Ising model on the fcc lattice, with J₁, J₂, J₃, W and h

The infinite fcc lattice consists of the integer points (x, y, z) with x + y + z even, with metric R² = x² + y² + z². Each site has a spin σ = ±1, and H = Σ J σᵢσⱼ + Σ W σᵢσⱼσₖ − Σ h σᵢ, counting each pair once, with couplings labelled by symmetry class. W acts on every image of the triangle (0,0,0), (1,1,0), (−1,0,1) (24 per site).

class | R² | example | pairs per site
1 | 2 | (0,0,0) to (1,1,0) | 6
2 | 4 | (0,0,0) to (2,0,0) | 3
3 | 6 | (0,0,0) to (2,1,1) | 12

Bound the ground-state energy per site, E₀, for (J₁, J₂, J₃, W, h) = (20, 2, −10, −1, 2), (3, −1, 1, −1, 3), (3, −2, −3, 1, 21), (12, 5, 2, 1, 33) and (10, 4, 3, −1, 58).

With spatial averages M = ⟨σ⟩, C = ⟨σᵢσⱼ⟩ and T = ⟨σᵢσⱼσₖ⟩, the energy per site is E = 6J₁C₁ + 3J₂C₂ + 12J₃C₃ + 24WT − hM. An inequality that holds in every state of a small cluster can be averaged over all the cluster's symmetry images. That makes it a linear constraint on these moments in any configuration, periodic or not. Below, a, b, c, … are the values on a cluster's sites, in order, and brackets give the classes of their pairs. Each step adds a constraint that the last optimum violates, and minimizes E again. The steps were picked from a wider search, with the final certificate known.

For (20, 2, −10, −1, 2), E = −2M + 120C₁ + 6C₂ − 120C₃ − 24T. Term by term, E ≥ −272 at the moments (M, C₁, C₂, C₃, T) = (1, −1, −1, 1, 1).
On the pair a (0,0,0), b (2,0,0) [in class 2], L₁ = ⟨(1−a)(1−b)⟩ = 1 − 2M + C₂ ≥ 0. It was −2 at the last optimum; now linear programming gives E ≥ −270 at (0, −1, −1, 1, 1).
On the triangle a (2,0,0), b (1,1,0), c (0,−1,1) [ab in class 1; ac, bc in 3], ⟨(a+b−c)²⟩ = 3 + 2C₁ − 4C₃ ≥ 1, as the sum is odd, so L₂ = 1 + C₁ − 2C₃ ≥ 0. It was −2; now E ≥ −150 at (0, −1, −1, 0, 1).
On (0,0,0), (1,1,0), (1,0,1) [all pairs in class 1], (a+b+c)² ≥ 1 gives L₃ = 1 + 3C₁ ≥ 0. It was −2; now E ≥ −110 at (0, −1/3, −1, 1/3, 1).
On (0,0,0), (2,0,0), (1,2,1) [ab in 2; ac, bc in 3], (a+b−c)² ≥ 1 gives L₄ = 1 + C₂ − 2C₃ ≥ 0. It was −2/3; now E ≥ −320/3 at (1/3, −1/3, −1/3, 1/3, 1).
On the tetrahedron a (−1,−1,0), b (0,0,0), c (1,0,1), d (0,1,1), add these lines, whose means follow the arrows:
  −(c + d) → −2M
  2cd + bc + bd → 4C₁
  −(ac + ad) → −2C₃
  −(abc + abd) → −2T
Over 2⁴ states the least sum is −2, so L₅ = 1 − M + 2C₁ − C₃ − T ≥ 0. It was −4/3; now E ≥ −104 at (−1, −1/3, −1/3, 1/3, 1).
On the tetrahedron a (0,−1,−1), b (2,0,0), c (1,1,0), d (1,0,1) [bc, bd, cd in 1; ab, ac, ad in 3], ⟨(b+c+d−a+1)²⟩ = 5 + 4M + 6C₁ − 6C₃ ≥ 1, so L₆ = 2 + 2M + 3C₁ − 3C₃ ≥ 0. It was −2; now E ≥ −82 at (0, −1/3, −1/3, 1/3, 0).
On a (0,0,0), b (1,1,0), c (2,1,1), d (1,2,1), e (0,0,2) [ab, bc, bd, cd in 1; ae in 2; ac, ad, be, ce, de in 3], ⟨(b+c+d−a−e)²⟩ = 5 + 4C₁ + 2C₂ − 10C₃ ≥ 1, so L₇ = 2 + 2C₁ + C₂ − 5C₃ ≥ 0. It was −2/3; now E ≥ −78 at (0, −1/3, 1/3, 1/3, 0).
The certificate is E + 78 = (33/2)L₂ + (7/2)L₃ + 24L₅ + 11L₆ + 6L₇, in which no term is negative. From above, a search of periodic cells suggests σ = −1 only where 2x + z ≡ 0, 1 mod 4 (4-site cell, chalcopyrite-like order). Per cell 16 of 24, 4 of 12 and 16 of 48 pairs are antiparallel, which matches the optimum, so E₀ = −78.
Relative to the ordering energy (a uniformly random configuration’s energy minus this one’s), 78, the gap went 249%, 246%, 92%, 41%, 37%, 33%, 5.1%, 0, and dropping one constraint reopens it to 5.6% (L₂), 6.0% (L₃), 32% (L₅), 28% (L₆) or 5.1% (L₇). As M = −(3/4)L₂ − (1/4)L₃ + (1/2)L₆, any configuration within ε of E₀ has −(1/14)ε ≤ M ≤ (1/22)ε.

For (3, −1, 1, −1, 3), E = −3M + 18C₁ − 3C₂ + 12C₃ − 24T. With L₁ to L₇, E ≥ −46 at (1/3, −1/3, 1, −1, 1).
On (1,2,−1), (0,0,0), (2,1,1) [all pairs in class 3], (a+b+c)² ≥ 1 gives L₈ = 1 + 3C₃ ≥ 0. It was −2; now E ≥ −36 at (−1/3, −1/3, 1, −1/3, 1).
On the centred triangle a (0,1,−1), b (−1,−1,0), c (0,0,0), d (1,0,1) [ab, ad, bd in class 3; abc, acd, bcd in T], ⟨(1−a)(1−b)(1−c)(1−d) + (1+a)(1+b)(1−c)(1+d)⟩ = 2 − 2M + 6C₃ − 6T, so L₉ = 1 − M + 3C₃ − 3T ≥ 0. It was −8/3; now E ≥ −20 at (−1/3, −1/3, 1, 1/9, 5/9).
On the rhombus a (0,0,0), b (1,1,0), c (−1,0,1), d (0,1,1), add:
  a + d → 2M
  2ad + ab + ac + bd + cd → 6C₁
  −(abc + bcd) → −2T
Over 2⁴ states the least sum is −2, so L₁₀ = 1 + M + 3C₁ − T ≥ 0. It was −8/9; now E ≥ −52/3 at (−1/3, 1/9, 1, 5/9, 1).
On (0,0,0), (1,1,0), (−1,0,1) [bc in class 3; abc in T], ⟨(1+a)(1−b)(1+c) + (1+a)(1+b)(1−c)⟩ = 2 + 2M − 2C₃ − 2T, so L₁₁ = 1 + M − C₃ − T ≥ 0. It was −8/9; now E ≥ −180/11 at (−1/11, −1/11, 1, 3/11, 7/11).
On a (0,0,0), b (2,0,0), c (1,1,0), d (0,1,1), e (1,2,1), add:
  −b → −M
  cd + ce + de → 3C₁
  −ab → −C₂
  −(ade + bcd + bce) → −3T
Over 2⁵ states the least sum is −2, so L₁₂ = 2 − M + 3C₁ − C₂ − 3T ≥ 0. It was −12/11; now E ≥ −27/2 at (−1/2, 0, 1, 0, 1/2).
The certificate is E + 27/2 = (33/8)L₉ + (27/8)L₁₀ + (3/8)L₁₁ + (21/8)L₁₂ + (3/8)(1 − C₂). Take σ = +1 only at (0,0,0), with periods (2,0,0), (0,2,0), (0,0,2) (4-site cell, L1₂ order). Per cell 12 of 24, 0 of 12 and 24 of 48 pairs are antiparallel, which matches the optimum, so E₀ = −27/2.
Relative to the ordering energy, 27/2, the gap went 241%, 167%, 48%, 28%, 21%, 0, and dropping one constraint reopens it to 85% (L₉), 33% (L₁₀), 3.7% (L₁₁) or 21% (L₁₂). The simpler choice of σ = −1 only where y ≡ 0 mod 2 (2-site cell, L1₀ order) has moments (0, −1/3, 1, −1/3, 0), so the certificate's nonzero term is L₁₁ = 4/3, and it lies (3/8)·(4/3) = 1/2 above the lower bound.

For (3, −2, −3, 1, 21), E = −21M + 18C₁ − 6C₂ − 36C₃ + 24T. With L₁ to L₁₂, E ≥ −69 at (1, −1/3, 1, 1/3, −1).
On (0,0,0), (1,1,0) [in class 1], L₁₃ = ⟨(1−a)(1−b)⟩ = 1 − 2M + C₁ ≥ 0. It was −4/3, but (1, 1, 1, 1, −1) still reaches −69.
On the sites of L₁₁, ⟨(1−a)(1−b)(1+c) + (1−a)(1+b)(1−c)⟩ = 2 − 2M − 2C₃ + 2T, so L₁₄ = 1 − M − C₃ + T ≥ 0. It was −2; now E ≥ −40 at (0, −1/3, 1, 1/3, −2/3).
On (0,0,0), (2,0,0), (0,1,1) [ac in 1; ab in 2; bc in 3], (a−b+c)² ≥ 1 gives L₁₅ = 1 + C₁ − C₂ − C₃ ≥ 0. It was −2/3; now E ≥ −36 at (0, −1/3, 1/3, 1/3, −2/3).
On a (1,0,−1), b (1,−1,0), c (0,0,0), d (2,0,0), e (0,1,1), f (2,1,1), add:
  2(e + f) − 2(a + b + c + d) → −4M
  4ab + ac + ad + bc + bd → 8C₁
  −2(cf + de) − 3(ae + af + be + bf) → −16C₃
  ace + adf + bce + bdf → 4T
Over 2⁶ states the least sum is −8, so L₁₆ = 2 − M + 2C₁ − 4C₃ + T ≥ 0. It was −2/3; now E ≥ −35 at (−1/9, −1/3, 5/9, 1/9, −1).
On (0,0,0), (1,1,0), (−1,0,1) [ab, ac in 1; bc in 3; abc in T], L₁₇ = ⟨(1+a)(1+b)(1+c)⟩ = 1 + 3M + 2C₁ + C₃ + T ≥ 0. It was −8/9; now E ≥ −103/3 at (1/9, −1/3, 5/9, 1/9, −7/9).
On a (0,1,−1), b (0,0,0), c (2,0,0), d (1,1,0), e (1,0,1), f (0,1,1), g (1,2,1), add:
  −2(b + e + f) − 6d → −12M
  2(be + bf + ef) + ab + ce + fg − (ad + cd + dg) → 6C₁
  af + bc + eg → 3C₂
  −2(ac + ag + cg) − 3(ae + bg + cf) → −15C₃
  3(ade + bdg + cdf) + 2(acd + adg + cdg) + abe + bfg + cef → 18T
Over 2⁷ states the least sum is −12, so L₁₈ = 4 − 4M + 2C₁ + C₂ − 5C₃ + 6T ≥ 0. It was −16/9; now E ≥ −61/2 at (1/2, 0, 2/3, 1/3, −1/6).
The certificate is E + 61/2 = (7/8)L₁₃ + (31/4)L₁₄ + (67/8)L₁₅ + 2L₁₆ + (19/8)L₁₈. Take σ = −1 only where 2x + z ≡ 0 mod 4 (4-site cell, D0₂₂ order). Per cell 12 of 24, 2 of 12 and 16 of 48 pairs are antiparallel, which matches the optimum, so E₀ = −61/2.
Relative to the ordering energy, 61/2, the gap went 126%, 126%, 31%, 18%, 15%, 13%, 0, and dropping one constraint reopens it to 1.0% (L₁₃), 10% (L₁₄), 10% (L₁₅), 3.3% (L₁₆) or 13% (L₁₈). The simpler choice of σ = −1 everywhere has moments (−1, 1, 1, 1, −1), so the certificate's nonzero term is L₁₃ = 4, and it lies (7/8)·4 = 7/2 above the lower bound.

For (12, 5, 2, 1, 33), E = −33M + 72C₁ + 15C₂ + 24C₃ + 24T. With L₁ to L₁₈, E ≥ −62 at (1/5, −1/3, −3/5, −1/3, −3/5).
On the sites of L₉, ⟨(1−a)(1−b)(1+c)(1−d) + (1+a)(1+b)(1+c)(1+d)⟩ = 2 + 2M + 6C₃ + 6T, so L₁₉ = 1 + M + 3C₃ + 3T ≥ 0. It was −8/5; now E ≥ −152/3 at (1/3, −1/3, −1/3, −1/3, −1/9).
On the sites of L₁₇, L₂₀ = ⟨(1−a)(1−b)(1−c)⟩ = 1 − 3M + 2C₁ + C₃ − T ≥ 0. It was −8/9; now E ≥ −691/14 at (3/14, −1/3, −4/7, −1/21, −5/14).
On a (1,0,−1), b (1,−1,0), c (0,0,0), d (2,0,0), e (1,1,0), f (1,0,1), g (0,1,1) [ab, ac, ad, ae, bc, bd, bf, ce, cf, cg, de, df, ef, eg, fg in 1; af, be, cd in 2; ag, bg, dg in 3], ⟨(a+b+c+d+e+f+g−2)²⟩ = 11 − 28M + 30C₁ + 6C₂ + 6C₃ ≥ 1, so L₂₁ = 5 − 14M + 15C₁ + 3C₂ + 3C₃ ≥ 0. It was −34/7; now E ≥ −1705/48 at (−1/16, −1/4, −29/36, 7/72, −59/144).
On a (1,0,−1), b (1,−1,0), c (0,0,0), d (2,0,0), e (1,1,0), f (0,−1,1), g (1,0,1), k (0,1,1) [ab, ac, ad, ae, bc, bd, bf, bg, ce, cf, cg, ck, de, dg, eg, ek, fg, gk in 1; ag, be, cd, fk in 2; af, ak, bk, df, dk, ef in 3], ⟨(a+b+c+d+e+f+g+k−1)²⟩ = 9 − 16M + 36C₁ + 8C₂ + 12C₃ ≥ 1, so L₂₂ = 2 − 4M + 9C₁ + 2C₂ + 3C₃ ≥ 0. It was −95/72; now E ≥ −480/17 at (3/17, −47/153, 31/51, 13/153, −73/153).
On a (0,0,0), b (2,0,0), c (1,1,0), d (0,2,0), e (2,2,0), f (1,0,1), g (0,1,1), k (2,1,1), l (1,2,1), m (1,1,2), add:
  −2(a + b + d + e) − 4(c + m) − 6(f + g + k + l) → −40M
  6(fg + fk + fm + gl + gm + kl + km + lm) + 4(cf + cg + ck + cl) + 3(af + ag + bf + bk + dg + dl + ek + el) + 2(ac + bc + cd + ce) → 96C₁
  4(cm + fl + gk) + 2(ab + ad + be + de) → 20C₂
  2(ak + al + am + bg + bl + bm + df + dk + dm + ef + eg + em) → 24C₃
  2(afm + agm + bfm + bkm + dgm + dlm + ekm + elm) + ack + acl + afk + agl + bcg + bcl + bfg + bkl + cdf + cdk + cef + ceg + dfg + dkl + efk + egl → 32T
Over 2¹⁰ states the least sum is −28, so L₂₃ = 7 − 10M + 24C₁ + 5C₂ + 6C₃ + 8T ≥ 0. It was −368/153; now E ≥ −91/4 at (1/4, −1/6, 1/2, −1/6, −1/4).
The certificate is E + 91/4 = (61/32)L₁₉ + (3/32)L₂₀ + (37/64)L₂₁ + (57/64)L₂₂ + (147/64)L₂₃. Take σ = −1 only at (0,0,0), (0,1,1), (0,1,3), with periods (2,2,0), (2,0,2), (0,2,2) (8-site cell). Per cell 28 of 48, 6 of 24 and 56 of 96 pairs are antiparallel, which matches the optimum, so E₀ = −91/4.
Relative to the ordering energy, 91/4, the gap went 173%, 123%, 117%, 56%, 24%, 0, and dropping one constraint reopens it to 8.5% (L₁₉), 0.070% (L₂₀), 2.4% (L₂₁), 3.2% (L₂₂) or 24% (L₂₃). As M = 1/4 − (3/32)L₁₉ + (3/32)L₂₀ − (11/64)L₂₁ + (9/64)L₂₂ + (3/64)L₂₃, any configuration within ε of E₀ has 1/4 − (11/37)ε ≤ M ≤ 1/4 + ε.

For (10, 4, 3, −1, 58), E = −58M + 60C₁ + 12C₂ + 36C₃ − 24T. With L₁ to L₂₃, E ≥ −134/5 at (1/5, −1/15, −3/5, 1/5, 7/15).
On a (1,0,−1), b (0,1,−1), c (−1,−1,0), d (0,0,0), e (1,1,0), f (2,2,0), g (1,0,1), k (0,1,1), add:
  −4(c + d + e + f) − 8(a + b + g + k) → −48M
  4(ab + cd + ef + gk) + 2de + ad + ae + bd + be + dg + dk + eg + ek → 26C₁
  4(ag + bk) → 8C₂
  4(ak + bg) + 2(ac + af + bc + bf + cg + ck + fg + fk) → 24C₃
  −(adk + aek + bdg + beg) − 2(acd + aef + bcd + bef + cdg + cdk + efg + efk) → −20T
Over 2⁸ states the least sum is −18, so L₂₄ = 9 − 24M + 13C₁ + 4C₂ + 12C₃ − 10T ≥ 0. It was −4/3; now E ≥ −178/7 at (1/7, −1/7, −2/7, 1/7, 3/7).
On a cluster of 8 sites, optimized weights (not listed), checked on all 2⁸ states, give L₂₅ = 9 − 18M + 19C₁ + 4C₂ + 6C₃ − 16T ≥ 0. It was −24/7; now E ≥ −922/37 at (7/37, −3/37, −5/37, −3/37, 7/37).
The certificate is E + 922/37 = (91/37)L₉ + (192/37)L₂₀ + (144/37)L₂₂ + (67/74)L₂₄ + (11/74)L₂₅. Take σ = −1 only at (0,0,0), (1,0,3), (0,1,3), with periods (2,2,0), (2,0,2), (0,2,2) (8-site cell). Per cell 24 of 48, 18 of 24 and 48 of 96 pairs are antiparallel, and the moments are (1/4, 0, −1/2, 0, 0), so −922/37 ≤ E₀ ≤ −41/2. The gap, (91/37)·(3/4) + (192/37)·(1/4) + (67/74)·1 + (11/74)·(5/2) = 327/74, comes from L₉ = 3/4, L₂₀ = 1/4, L₂₄ = 1 and L₂₅ = 5/2. The search did not close it.
Relative to the ordering energy, 41/2, the gap went 31%, 24%, 22%, and dropping one constraint widens it to 32% (L₉), 30% (L₂₀), 36% (L₂₂), 29% (L₂₄) or 24% (L₂₅). The simpler choice of σ = −1 only where y ≡ 0 mod 2 (2-site cell, L1₀ order) has moments (0, −1/3, 1, −1/3, 0), so the certificate's nonzero terms are L₂₄ = 14/3 and L₂₅ = 14/3, and it lies (67/74)·(14/3) + (11/74)·(14/3) = 182/37 above the lower bound.

The searches whose results were kept took 4 s.